The dipole moment μ_z of bromoethane from density matrices under an energy cap

Bromoethane, C₂H₅Br, has the SMILES CCBr, whose order numbers its heavy atoms. The conformer taken has these (x, y, z) in Å and their images under x → −x: C1 (0, 0.48, −0.65), C2 (0, −0.57, 0.44), Br3 (0, 0.25, 2.21), H on C1 (−0.89, 1.13, −0.59), H on C1 (0, 0, −1.64), H on C2 (−0.89, −1.21, 0.40). Ĥ is the Coulomb Hamiltonian of 8 electrons (44 more are frozen) in 8 orbitals: 6a″² 18a′² 19a′² 7a″² of Hartree–Fock (RHF) in cc-pVDZ, and the span of their 4 most occupied MP2 natural virtuals. Its rounded integrals define a finite-basis problem, not the continuum one. Energies are in mEh, with totals counted from E(RHF) = −2651.040 Eh. The Fock levels are 6a″ −520 (51% on H), 18a′ −473 (50% on Br3), 19a′ −395 (93% on Br3), 7a″ −394 (93% on Br3), 20a′ 305, 8a″ 694, 21a′ 780 and 9a″ 783. Percentages are uncertified weights of orbitals on atoms (all H together) and, below, of vectors in excitations i → a of the RHF determinant (only the largest are listed).

ψ is the lowest of 900 ¹A′ states (in Cs), and A is the dipole moment μ_z, Σqz over all charges q, about the centre of nuclear charge (in D). Operators are projected on these states. Enclose ⟨A⟩ in ψ by semidefinite programs over the 580 elements of the one- and two-electron density matrices, given the electron number N, the spin S and an upper bound U on the energy. Bounds are rounded outwards. Widths are taken from the printed bounds; other table entries, intermediate steps and diagnostics use unrounded values.

The one-electron matrix of A has the rounded eigenvalues −5.63, −4.5, −3.94, −3.59, −2.24, −0.76, 3.98, 8.17, and the frozen electrons add −9.44. Filling the unrounded ones from either end with 4 pairs gives A₋ = −44.8 ≤ A ≤ A₊ = 8.9. Shell by shell, RHF gives −9.438 (frozen electrons) + 2×7.914 (6a″) + 2×1.808 (18a′) − 2×2.966 (19a′) − 2×3.120 (7a″) ≈ −2.17. Every state has ⟨O†O⟩ ≥ 0 for O ~ aa (D), a†a† (Q) and a†a (G), and ⟨O†O + OO†⟩ ≥ 0 for aaa (T1) and a†aa (T2). For O ~ a†a that keep its spin and spatial symmetry, the eigenstate ψ also obeys 12 Brillouin equations ⟨[Ĥ, O]⟩ = 0 (B) and, being the lowest, stability, ⟨[O†, [Ĥ, O]]⟩ ≥ 0 (St). So ⟨A⟩ lies between the extremes of A over all density matrices that pass these tests and have ⟨Ĥ⟩ ≤ U; no gap is needed. With U = −47.54, from full CI, verified dual solutions give these intervals, whose widths are in units of 0.144, the distance from RHF's −2.166 to the uncertified true −2.310:
conditions | largest block | seconds | energy ≥ | ⟨A⟩ | width
D and occupations ≤ 2 | 20 | 0.40 | −1462 | [−19.8, 8.5] | 200
DQ | 20 | 0.50 | −219 | [−9.0, 1.9] | 76
DQG | 32 | 0.99 | −54.9 | [−3.5, −1.2] | 16
DQG + B | 32 | 0.91 | −54.9 | [−2.56, −2.21] | 2.4
DQG + T1 + T2 | 256 | 37 | −47.626 | [−2.44, −2.19] | 1.7
DQG + T1 + T2 + B | 256 | 33 | −47.626 | [−2.327, −2.295] | 0.22

B removes 85% of the DQG width. It cannot raise the energy bound, since the relaxed set is closed under orbital rotations. T1 and T2 take the distance from that bound to U from 7.36 to 0.086, for which a square-root law predicts a width of 2.3×√(0.086/7.36) ≈ 0.25; it is 0.25. Keeping occupations between 0 and 2, DQG + B gives [−2.68, −2.13] without D, [−2.65, −2.19] without Q and [−6.6, −1.7] without G.

On states of this N and S, with the squares O†O sorted by O's spin, the DQG certificates read, with rounded multipliers, A + 3.5 ⪰ 0.0795(U − Ĥ) + squares, whose mean in ψ includes 56% from singlet G, 18% from triplet G and 12% from singlet D; and −1.2 − A ⪰ 0.0738(U − Ĥ) + squares, whose mean in ψ includes 54% from singlet G, 20% from triplet G and 12% from singlet D. DQG's extreme one-electron density matrices (uncertified) differ most in:
element | of A | at the minimum | in ψ | at the maximum
18a′–20a′ | 3.54 | −0.138 | −0.015 | 0.098
7a″–8a″ | 2.31 | −0.031 | 0.007 | 0.054
19a′–21a′ | 0.94 | −0.018 | 0.0001 | 0.020
7a″–9a″ | 0.71 | −0.015 | −0.001 | 0.014
The minimum has |⟨[Ĥ, O]⟩| = 180 for the rotation of 18a′ into 20a′, and a violated doublet T2 condition, led by a†(19a′) a(18a′) a(20a′). The maximum has |⟨[Ĥ, O]⟩| = 180 for the rotation of 18a′ into 20a′, and a violated doublet T2 condition, led by a†(20a′) a(21a′) a(19a′).

Looser caps give these intervals, beside the extremes over genuine states under the same cap:
cap U | all ¹A′ states (uncertified) | DQG | DQG + B | DQG + B + St
none | – | [−44.8, 8.9] | [−40.3, 1.4] | [−25.2, 0.5]
0 (RHF) | [−5.3, 0.4] | [−5.6, 0.6] | [−3.4, −1.9] | [−3.4, −1.9]
−46.7 (CISD) | [−2.70, −1.93] | [−3.6, −1.1] | [−2.58, −2.20] | [−2.58, −2.20]
−47.54 (full CI) | [−2.349, −2.271] | [−3.5, −1.2] | [−2.56, −2.21] | [−2.56, −2.21]

Under the RHF and CISD caps, DQG + B gives a narrower interval than perfect knowledge of which density matrices belong to states would. With no cap, B and St leave 48% of DQG's interval, and B alone 78%. The RHF value, −2.1657, is first excluded by DQG + B, and DQG + T1 + T2 + B proves that correlation in this space lowers ⟨A⟩ by 0.129 to 0.162 D. ⟨A⟩ is negative, as DQG is the first to prove.